Two-sided bounds on the π ionization energies of BH₂CHCHCHCHCHCH₂

C₆H₉B is the planar all-trans zigzag BH₂–CH–CH–CH–CH–CH–CH₂, numbered 1 to 7 in that order. Its chain bonds lie in the yz plane at ±30° to +y, with the even atoms towards +z, and all its angles are 120°. It has B1–C2 = 1.54, C2–C3 = 1.37, C3–C4 = 1.45, C4–C5 = 1.37, C5–C6 = 1.45, C6–C7 = 1.35, B–H = 1.19 and C–H = 1.09 Å. Ĥ is the Coulomb Hamiltonian of 6 π electrons (44 more are frozen) in 7 orbitals: π₁² π₂² π₃² of Hartree–Fock (RHF) in cc-pVDZ, and the 4 virtual π combinations closest to the STO-3G space. Its rounded integrals define a finite-basis problem, not the continuum one. Energies are in eV, with totals counted from E(RHF) = −257.085 Eh. The Fock levels are π₁ −12.85, π₂ −10.87 (24% each on C3 and C6), π₃ −8.08 (23% on C2), π₄ 3.44 (26% on B1), π₅ 6.61 (33% on B1), π₆ 9.50 (24% on C6) and π₇ 11.25 (23% on C3). Percentages are uncertified weights of orbitals on atoms and, below, of vectors in excitations i → a of the RHF determinant (only the largest are listed).

ψ is the lowest of 490 ¹A′ states (in Cs). Bound the vertical ionization energies I₁ ≤ I₂ ≤ …, counted within each symmetry, to ²A″ states of C₆H₉B⁺ in the same orbitals, with trial spaces of up to n + 1 holes and n particles (1h, 2h1p, …) and sharp floors under higher levels. Bounds are rounded outwards. Widths are taken from the printed bounds; other table entries, intermediate steps and diagnostics use unrounded values.

As exceptions, the intervals for I + ε and comparisons between bounds come from the printed numbers. In the tables, the Ritz value θ₁ is an upper bound, and so is rounded up.

A converged Temple bound fixes ψ's energy at −1.9996. Counted from there, Ritz values θ_j are upper bounds on I_j. Let W be the Gram matrix of their residuals, with W₁₁ = σ₁². Let β_m be level m + 1, rounded down after an untimed diagonalization and proved by a Cholesky factorization, so that I_(m+1) ≥ β_m. If θ_m < β_m, the eigenvalues of the m×m matrix θ_j δ_jk − W_jk/√((β_m − θ_j)(β_m − θ_k)) are lower bounds on I₁ to I_m (Lehmann; Temple for m = 1).

²A″ has 490 states, beginning with 90% π₃ hole, 78% π₂ hole, 73% π₁ hole and 58% π₃² → π₄, and β₁ = 10.64, β₂ = 12.13 and β₃ = 13.30. The bare π₃ hole has θ = 8.081 + 2.000, and 24% of its variance is from 2h1p terms; its largest part is 9.6% π₂ π₃ → π₄. At 3h2p, θ₁ = 8.413, θ₂ = 10.758, W₁₁ = 2.368, W₂₂ = 3.527 and |W₁₂| = 0.05717. Temple gives I₁ ≥ 8.413 − 2.368/(10.64 − 8.413) ≈ 7.34. For m = 2 the diagonal is 8.413 − 2.368/3.717 = 7.78 and 10.758 − 3.527/1.372 = 8.19, and the coupling 0.05717/√(3.717×1.372) = 0.0253, so I₁ ≥ 7.77 and I₂ ≥ 8.18.
space | size | ms | θ₁ | σ₁ | I₁ ≥ (m = 1) | I₁ ≥ (m = 2) | I₁ ≥ (m = 3) | I₂ without β₁ | I₃ without β₂
1h | 3 | 0.8 | 10.09 | 5.71 | −48.32 | – | – | ≤ 12.87 | ≤ 14.86
2h1p | 39 | 0.8 | 9.43 | 4.80 | −9.44 | −48.43 | – | [0.93, 11.77] | ≤ 13.36
3h2p | 173 | 2 | 8.42 | 1.54 | 7.34 | 7.77 | 7.75 | [8.18, 10.76] | [9.37, 12.30]
4h3p | 365 | 7 | 8.38 | 0.991 | 7.93 | 8.10 | 8.17 | [10.28, 10.67] | [11.13, 12.17]
5h4p | 470 | 12 | 8.3484 | 0.0785 | 8.3456 | 8.3467 | 8.3470 | [10.6370, 10.6412] | [12.1241, 12.1316]
At 4h3p, m = 3 is 2.1 times as tight as Temple.

The best bounds, including those from β, compare with Koopmans' theorem (ε is the Fock level, as rounded) as follows, for the distinct tabulated levels enclosed to within 2 eV:
state | largest part | I | width/I | Koopmans' −ε | I + ε
1 ²A″ | 90% π₃ hole | [8.3470, 8.3484] | 0.017% | 8.08 | [0.2670, 0.2684]
2 ²A″ | 78% π₂ hole | [10.64, 10.6412] | 0.011% | 10.87 | [−0.2300, −0.2288]
3 ²A″ | 73% π₁ hole | [12.13, 12.1316] | 0.013% | 12.85 | [−0.7200, −0.7184]